Contact forces on a line: energy bounds for AAABC with masses 1 : 2 : 2

Particles on a continuous line, at zero total momentum, have H = Σpᵢ²/2mᵢ − Σgᵢⱼ δ(xᵢ − xⱼ), with ħ = 1, masses m_A = 1, m_B = 2 and m_C = 2, and couplings g_AA = 0, g_AB = 2, g_AC = 2 and g_BC = 3. Like particles are bosons. Bound the bottom E of the spectrum of AAABC, and test its stability.

Bounds given as decimals are rounded outwards (lower ones down, upper ones up), and decimal values of ε down. Percentages come from the printed numbers.

Pairs. If the kinetic energy is shared out as Σaᵢⱼpᵢⱼ², with pᵢⱼ conjugate to xᵢ − xⱼ, each attractive pair contributes at least −g²/4a. With μ the reduced mass, the naive a = 1/(8μ) drops the pairs' overall motion, and Hall and Post's a = (mᵢ + mⱼ)/(2μΣm) does not. Their optimized version also mixes spectators' momenta into each pᵢⱼ (particles are numbered alphabetically). Percentages are gaps to the best upper bound, relative to its size.
The attractive pairs AB, AC and BC get a = (3/16, 3/16, 1/8) and E ≥ 3 × (−16/3) + 3 × (−16/3) − 18 = −50 (169%), or a = (9/28, 9/28, 2/7) and E ≥ 3 × (−28/9) + 3 × (−28/9) − 63/8 = −637/24 (43%). With p₁₄ = (p₁ − p₄)/2 − (49/162)(p₂ + p₃) − (5/18)p₅, p₁₅ = (p₁ − p₅)/2 − (49/162)(p₂ + p₃) − (5/18)p₄ and p₄₅ = (p₄ − p₅)/2, the shares can be a = (0.3881, 0.3881, 0.3850), rounded down, and E ≥ −21.31 (15%).

Orderings. Cut space into the orderings of the particles, and split each contact's g into shares y and y′ for the two orderings that meet there. In one ordering, give the particles numbers u that step up by y from left to right. Completing the squares |∂ᵢΨ + 2mᵢuᵢΨ|², with Σmu shifted to 0, absorbs those shares and leaves the energy ε = −2[Σmu² − (Σmu)²/Σm], so E ≥ min ε. One choice is y = g/2. Another is Barta's, 2mᵢuᵢ = −∂ᵢ ln ψ for ψ = exp(−Σκᵢⱼ|xᵢ − xⱼ|) with κ = μg, and then ε is ψ's local energy. Mirror images are counted together.
Here κ = 0 (AA), 4/3 (AB), 4/3 (AC) and 3 (BC).
ordering | ε for y = g/2 | 2mu from ψ | its ε
AAABC | −15 | −8/3, −8/3, −8/3, 1, 7 | −139/6
AAACB | −15 | −8/3, −8/3, −8/3, 1, 7 | −139/6
AABAC | −136/7 | −8/3, −8/3, −5/3, 0, 7 | −361/18
AABCA | −22 | −8/3, −8/3, −5/3, 13/3, 8/3 | −289/18
AACAB | −136/7 | −8/3, −8/3, −5/3, 0, 7 | −361/18
AACBA | −22 | −8/3, −8/3, −5/3, 13/3, 8/3 | −289/18
ABAAC | −104/7 | −8/3, −13/3, 0, 0, 7 | −41/2
ABACA | −24 | −8/3, −13/3, 0, 13/3, 8/3 | −33/2
ACAAB | −104/7 | −8/3, −13/3, 0, 0, 7 | −41/2
BAAAC | −8 | −7, 0, 0, 0, 7 | −49/2
Halving is limited by ABACA, where u = (0, 1, 2, 3, 4) and E ≥ −2[40 − 14²/7] = −24 (29%). Barta's choice is limited by BAAAC, and gives E ≥ −49/2 (32%).

Best shares. Maximizing min ε, with y + y′ ≥ g at each contact, is a convex problem, whose solution is rounded here. The last column compares its multipliers with the orderings' probabilities in the best one-term trial state, each rounded so that they add up to 1.
ordering | y | ε | probability
AAABC | 0, 0, 1.284, 1.5 | −18.69 | 0.089 / 0.077
AAACB | 0, 0, 1.284, 1.5 | −18.69 | 0.089 / 0.077
AABAC | 0, 0.858, 0.716, 1.385 | −18.70 | 0.088 / 0.082
AABCA | 0, 0.958, 1.5, 0.615 | −18.70 | 0.174 / 0.190
AACAB | 0, 0.858, 0.716, 1.385 | −18.70 | 0.088 / 0.082
AACBA | 0, 0.958, 1.5, 0.615 | −18.70 | 0.174 / 0.190
ABAAC | 0.471, 1.142, 0, 1.461 | −18.69 | 0.066 / 0.064
ABACA | 0.539, 1.042, 1.042, 0.539 | −18.69 | 0.134 / 0.147
ACAAB | 0.471, 1.142, 0, 1.461 | −18.69 | 0.066 / 0.064
BAAAC | 1.529, 0, 0, 1.529 | −18.71 | 0.032 / 0.027
So E ≥ −18.71, and with six decimals in y, E ≥ −18.70 (0.65%, 0.09 s).

Upper bounds. The state exp(−Σ c × gap between neighbours) is continuous if each rate c depends only on the two groups that the gap separates, and an ordering then has weight Π1/c, as does its mirror image.
Barta's ψ has c = 8/3 (A|AABC), 7 (B|AAAC), 7 (C|AAAB), 16/3 (AA|ABC), 7 (AB|AAC), 7 (AC|AAB) and 8 (BC|AAA), and the weighted mean of its ε gives E ≤ −18.44. Rates (2.9, 6.7, 6.7, 5.5, 7.1, 7.1, 7.6) give −18.55, and a sum of six such terms gives −18.58 (3.2 s).

Result. The same method bounds the fragments, whose energies are the break-up thresholds. For the whole cluster, −18.70 ≤ E ≤ −18.58. The thresholds obey E(AABC) ≥ −13.80, E(ABC) + E(AA) ≥ −9.06, E(AAA) + E(BC) ≥ −4.50 and E(AAAB) ≥ −4.22, and the rest are no lower than the last, so AAABC is stable by at least 4.7.